Proving the ground-state spin of a C₈H₈ dianion with one square as the repulsion varies

The neutral parent is C₈H₈, with the SMILES [CH2]C([CH2])=CC1=CC=C1. Its eight carbons, numbered in that order, have one π orbital each, and the eight bonds are 1–2–3, 4–5–6–7–8, 2–4 and 5–8. The Hamiltonian is H = −t Σ hᵢⱼ + U Σ nᵢ↑nᵢ↓ + V Σ (nᵢ − 1)(nⱼ − 1), where hᵢⱼ = Σσ (c†ᵢσ cⱼσ + h.c.) hops along a bond. Here t = 1 and V = 1.5 on the bonds, so energies are in units of t.

E(S) is the finite model's lowest energy with 10 electrons and total spin S. Which spin is lowest at each point of 12 ≤ U ≤ 24?

Lower bounds are rounded down, intervals where the spin is proved are rounded inwards, and those that contain a crossing outwards. Percentages come from the printed intervals.

The Hückel levels are ±2.214, ±1.675, ±0.539 and 0 (twice), so 10 free electrons close a shell below a gap of 0.539. Values on a grid prove nothing in between, but each E is a minimum of functions linear in U, and so is concave. It therefore lies above the chord through any two lower bounds, between their points, and below the straight line ⟨H(U)⟩ of any one trial state, whose slope is that state's number of doubly occupied sites. The lower bounds below come from verified Cholesky factorizations (the numbers of multiplets are 1176 for S = 0 and 1512 for S = 1; 5.5 s in all), and the lines from the lowest state at each point, rounded upwards.

U | E(0) ≥ | line above E(0) | E(1) ≥ | line above E(1) | other spins ≥
12 | 19.4106 | −5.7442 + 2.0963U | 19.4822 | −5.513 + 2.083U | 19.7029
16 | 27.6931 | −5.1332 + 2.0517U | 27.7192 | −4.9478 + 2.0417U | 27.8490
18 | 31.7840 | −4.9362 + 2.0401U | 31.7911 | −4.7662 + 2.031U | 31.8946
20 | 35.8555 | −4.7818 + 2.0319U | 35.8452 | −4.6264 + 2.0236U | 35.9298
24 | 43.9603 | −4.5564 + 2.0216U | 43.9198 | −4.4322 + 2.0147U | 43.9804

The lines above E(1) from U = 20 and 24 meet at U ≈ 21.8202, at a height of 39.5290. The nearest rival chord, under E(0), is at 39.5436 there and clears both ends too, so S = 1 on that whole interval. Between U = 18 and 20, the chord under E(1) minus the line −4.9362 + 2.0401U above E(0) goes from 0.0055 to −0.0206, which gives S = 0 from 18 up to 18.42. Between U = 20 and 18, the chord under E(0) minus the line −4.6264 + 2.0236U above E(1) goes from 0.0099 to −0.0144, which gives S = 1 from 20 down to 19.19. The points were chosen one at a time, each near the middle of a long stretch that was still open. Using every interval's chords and the lines from its two ends, they decide this much:

point added | proved | share of the range left open
12 and 24 | S = 0 on (12, 13.18); S = 1 on (22.73, 24) | 80%
16 | S = 0 on (12, 16.94); S = 1 on (21.88, 24) | 41%
20 | S = 0 on (12, 17.24); S = 1 on (19.42, 24) | 18%
18 | S = 0 on (12, 18.42); S = 1 on (19.19, 24) | 6.4%

The singlet and the triplet cross somewhere in 18.42 ≤ U ≤ 19.19. At U = 18 their lines' slopes are 2.0401 and 2.031, so raising U favours the triplet.